The ground-state spin of Ni₆Cr₂ as a triply bridged double cubane

Sites 1, 8 are Cr³⁺ (s = 3/2); sites 2…7 are Ni²⁺ (s = 1). H = Σ J Sᵢ·Sⱼ over 15 bonds (model values, cm⁻¹):
J = 12 on 2–3, 2–4, 3–4, 5–6, 5–7, 6–7
J = 8 on 1–2, 1–3, 1–4, 5–8, 6–8, 7–8
J = −8 on 2–7, 3–6, 4–5
Without diagonalizing, which total spin from 0 to 9 has the least energy E(S)? M is the total Sᶻ.

Bounds are rounded outwards (lower ones down, upper ones up). Differences and the percentage come from the printed bounds.

Lieb–Mattis fails on the loop 1–2–3–1, with its 3 antiferromagnetic bonds. A best collinear state turns 3, 4, 5, 6 down and frustrates 1–2, 3–4, 5–6, 7–8, for an energy −168 + 2×48 = −72 and |M| = 1.

S(A) sums the spins on the sites A, and a ⊗ b → c gives the sizes of two spins and of their sum. In a coupled state Sᵢ acts as gᵢS(A) (projection theorem), with g = 1 at first. Joining A to B adds the energy K times the product S(A)·S(B), where K = Σ J gᵢgⱼ over the bonds between them:
  Align S(1,4) to 5/2: g = 2/5 for s = 1 and 3/5 for s = 3/2, inner bonds 8×1.5 = 12.
  Align S(3,7) to 2: g = 1/2.
  Align S(5,8) to 5/2: g = 2/5 for s = 1 and 3/5 for s = 3/2, inner bonds 8×1.5 = 12.
  S(5,8) with S₆, 5/2 ⊗ 1 → 3/2: product (3.75 − 8.75 − 2)/2 = −3.5, K = 12×(2/5) + 8×(3/5) = 9.6, energy −33.6; g scales by (8.75 − 3.5)/3.75 = 7/5 and −2/5.
  S(1,4) with S₂, 5/2 ⊗ 1 → 3/2: product (3.75 − 8.75 − 2)/2 = −3.5, K = 8×(3/5) + 12×(2/5) = 9.6, energy −33.6; g scales by (8.75 − 3.5)/3.75 = 7/5 and −2/5.
  S(1,2,4) with S(5,6,8), 3/2 ⊗ 3/2 → 3: product (12 − 3.75 − 3.75)/2 = 2.25, K = −8×(14/25)×(14/25) = −2.5088, energy −5.6448; g scales by 1/2 and 1/2.
  S(1,2,4,5,6,8) with S(3,7), 3 ⊗ 2 → 1: product (2 − 12 − 6)/2 = −8, K = 2×8×(21/50)×(1/2) + 2×12×(−1/5)×(1/2) − 2×8×(−1/5)×(1/2) + 2×12×(7/25)×(1/2) = 5.92, energy −47.36.
So min E ≤ 2×12 − 2×33.6 − 5.6448 − 47.36 = −96.2048, with S = 1. A matrix-product state certifies E(1) ≤ −101.89. Any sector with a lower bound above that is out.

Split H − 12M into solvable pieces, whose minima add up to a lower bound. M′ is a piece's own M:
  −8 S₂·S₇ is least at 1 ⊗ 1 → 2: 8×(−1) = −8; likewise S₃·S₆ and S₄·S₅
  2 S(2,3,4)² is least at spin 0: 2×0 = 0; likewise S(5,6,7)²
  4 S(1,2,3,4)² − 12M′ is least at spin 1/2: 4×0.75 − 12×(1/2) = −3; likewise S(5,6,7,8)²
Bonds in several pieces get their full J: 8 + 4 = 12 on 2–3 (and bonds equivalent by symmetry). The pieces' fields total 12 on every site. Subtract the squares' s(s+1) terms, 102. The sum is −3×8 − 2×3 − 102 = −132, so at M = S, E(S) ≥ −132 + 12S. That reaches −101.89 at S ≈ 2.51, and excludes S ≥ 3.

A moment bound minimizes ⟨H⟩ requiring only ⟨O†O⟩ ≥ 0 for spin polynomials O of a given degree (at degree 3, scalars and vectors on connected sites), and that S² acts as S(S+1) in the moments used. Optimality adds two facts about a sector's lowest state: ⟨[H, Sᵢ·Sⱼ×Sₖ]⟩ = 0, and ⟨[O, [H, O]]⟩ ≥ 0 for O = Σ c Sᵢ·Sⱼ. Certified bounds on E(S) (costs are for S = 1):
S | multiplets | degree 1 (6 moments, <0.1 s) ≥ | degree 2 (59, <0.1 s) ≥ | + optimality (59, <0.1 s) ≥ | + degree 3 (282, 0.3 s) ≥ | trial ≤
0 | 120 | −135.01 | −101.82 | −101.64 | −100.72 | −99.29
1 | 316 | −139.96 | −103.45 | −103.11 | −102.31 | −101.89
2 | 405 | −135.98 | −99.07 | −98.52 | −96.79 | −95.41
The spins not listed are already excluded.

Degree 1 removes none; degree 2 removes S = 0 and 2. E(1) is enclosed to 0.42 cm⁻¹ (0.41% of 101.89). So the ground state has S = 1, as the collinear state suggests. The lowest level of another spin lies between −100.72 + 101.89 = 1.17 and −99.29 + 102.31 = 3.02 cm⁻¹ higher.

Uncertified mean ⟨Sᶻᵢ⟩ at M = S = 1 in the last relaxation (trial state in brackets): 0.97 (0.96) on {1,8}, −0.16 (−0.15) on {2…7}. Over all sites they add up to M, apart from rounding.